The Hartree–Fock weight in AsH₃⁺, from energy moments

AsH₃⁺ has three equal bonds from As, spaced evenly about the z axis at the polar angle ∠HAsz, one of them in the yz plane. It has As–H = 1.51 Å and ∠HAsz = 73°. Ĥ is the Coulomb Hamiltonian of 7 electrons (28 more are frozen) in 7 orbitals: 7a₁² 5e⁴ 8a₁¹ of Hartree–Fock (ROHF) in cc-pVDZ, and the 3 virtual combinations closest to the STO-3G space. Its rounded integrals define a finite-basis problem, not the continuum one. Energies are in mEh, with totals counted from E(ROHF) = −2235.583 Eh. The spin-averaged Fock levels are 7a₁ −1113 (69% on As), 5e −804 (52% on H), 8a₁ −463 (93% on As), 9a₁ 52 (62% on H) and 6e 115 (53% on As). Percentages are uncertified weights of orbitals on sets of like atoms and, below, of vectors in excitations i → a of the ROHF determinant (only the largest are listed).

ψ is the lowest of 404 ²A′ states (in Cs), with energy E₀. Bound w = |⟨Φ|ψ⟩|², for the ROHF determinant Φ, from its Lanczos coefficients a_k (diagonal) and b_k, which encode its energy moments, and a sharp floor under the second level. Bounds are rounded outwards. Widths are taken from the printed bounds; other table entries, intermediate steps and diagnostics use unrounded values.

As exceptions, (V/D)², the share of the variance and the share of the slack come from the printed numbers.

The second ²A′ level (90% 5e → 8a₁), rounded down, is β = 170. A verified Cholesky factorization of Ĥ − β plus a rank-one term proves that only ψ lies below it (this step needs the whole matrix, and is not timed below). So w is Φ's whole weight below 170. These are the heaviest excitations in ψ, each with the norm V and mean energy D of its part of ĤΦ, and the first-order weight (V/D)² (all uncertified):
excitation | coupling V | energy D | (V/D)² | weight in ψ
5e² → 6e² | 130 | 1240 | 0.011 | 0.011
7a₁ 5e → 9a₁ 6e | 101 | 1606 | 0.0040 | 0.0065
5e² → 9a₁ 6e | 85 | 1239 | 0.0047 | 0.0059
5e² → 9a₁² | 82 | 1225 | 0.0045 | 0.0053
5e 8a₁ → 9a₁ 6e | 41 | 1058 | 0.0015 | 0.0022

Their V² make up 78% of the variance, b₁² = 234.52². With a₁ = 0, Cantelli's inequality gives w ≥ 170²/(170² + 234.52²) ≈ 0.344. Next, a₂ = 1231.13, so the Ritz values are 615.565 ∓ √(615.565² + 234.52²) = −43.16 and 1274.29. As E₀ is below the first, averaging (Ĥ − 1274.29)² in Φ gives w ≤ (234.52² + 1274.29²)/1317.45² ≈ 0.968 (Gauss). For the other side, the pivots of the Lanczos matrix minus β start from d₁ = −170, with d₂ = 1231.13 − 170 + 234.52²/170 = 1384.7. Closing the chain with a* = β + b₂²/d₂ = 170 + 420.37²/1384.7 = 297.6 makes β an eigenvalue, with the levels −67.5, 170 and 1426.3 (Gauss–Radau) and the lowest eigenvector (1, −0.2879, 0.3314). No spectrum with these moments has less weight below β (Chebyshev–Markov–Stieltjes), so w ≥ 1/(1 + 0.2879² + 0.3314²) ≈ 0.838.

Repeating this for 8 steps (1 ms to find a_k and b_k), the lowest levels also enclose E₀ (Lehmann, Ritz). The last column uses the uncertified w = 0.95883:
k | a_k | b_k | d_k | a* | E₀ ≥ | E₀ ≤ | w ≥ | w ≤ | width/(1 − w)
1 | 0 | 235 | −170 | −154 | −323.6 | 0 | 0.344 | 1 | 16
2 | 1231 | 420 | 1385 | 298 | −67.6 | −43.1 | 0.838 | 0.968 | 3.2
3 | 1966 | 673 | 1669 | 441 | −49.2 | −46.2 | 0.940 | 0.962 | 0.53
4 | 2053 | 991 | 1612 | 780 | −47.34 | −46.63 | 0.9541 | 0.9598 | 0.14
5 | 2120 | 945 | 1340 | 837 | −46.97 | −46.76 | 0.9572 | 0.9592 | 0.049
6 | 2234 | 895 | 1398 | 744 | −46.858 | −46.800 | 0.95832 | 0.95895 | 0.015
7 | 2239 | 883 | 1495 | 691 | −46.825 | −46.810 | 0.95869 | 0.95887 | 0.0044
8 | 2177 | 969 | 1485 | 802 | −46.8172 | −46.8132 | 0.958788 | 0.958843 | 0.0013

At k = 3, 86% of the slack is in the lower bound, whose spectrum puts 0.024 at 170. The true second level has no weight, and the heaviest excited levels have 0.0056 at 996 (35% 5e 8a₁ → 9a₁ 6e), 0.0068 at 1067 (37% 5e² → 9a₁²) and 0.0096 at 1103 (15% 5e² → 9a₁ 6e), uncertified. Lowering β to 62 or −3 would leave w ≥ 0.897 or 0.687. Knowing E₀ = −46.81 would give Eckart's w ≥ 170/216.81 ≈ 0.784, and Gordon's w ≤ 1/(1 + (46.81/234.52)²) ≈ 0.962, and then [0.945, 0.960] at k = 2, [0.9569, 0.9591] at k = 3 and [0.95828, 0.95889] at k = 4.

Varying ∠HAsz, with new orbitals each time:
∠HAsz | b₁ | a₂ | b₂ | β | w ≥ (Cantelli) | w at k = 2 | w later | heaviest excitation
55° | 240 | 1190 | 442 | 70 | 0.078 | [0.607, 0.964] | [0.9511, 0.9529] at k = 6 | 1.8% 5e² → 6e²
65° | 235 | 1222 | 421 | 131 | 0.237 | [0.788, 0.967] | [0.9563, 0.9586] at k = 5 | 1.3% 5e² → 6e²
73° | 235 | 1231 | 420 | 170 | 0.344 | [0.838, 0.968] | [0.9572, 0.9592] at k = 5 | 1.1% 5e² → 6e²
85° | 238 | 1216 | 442 | 200 | 0.413 | [0.848, 0.966] | [0.9516, 0.9545] at k = 5 | 0.98% 5e² → 6e²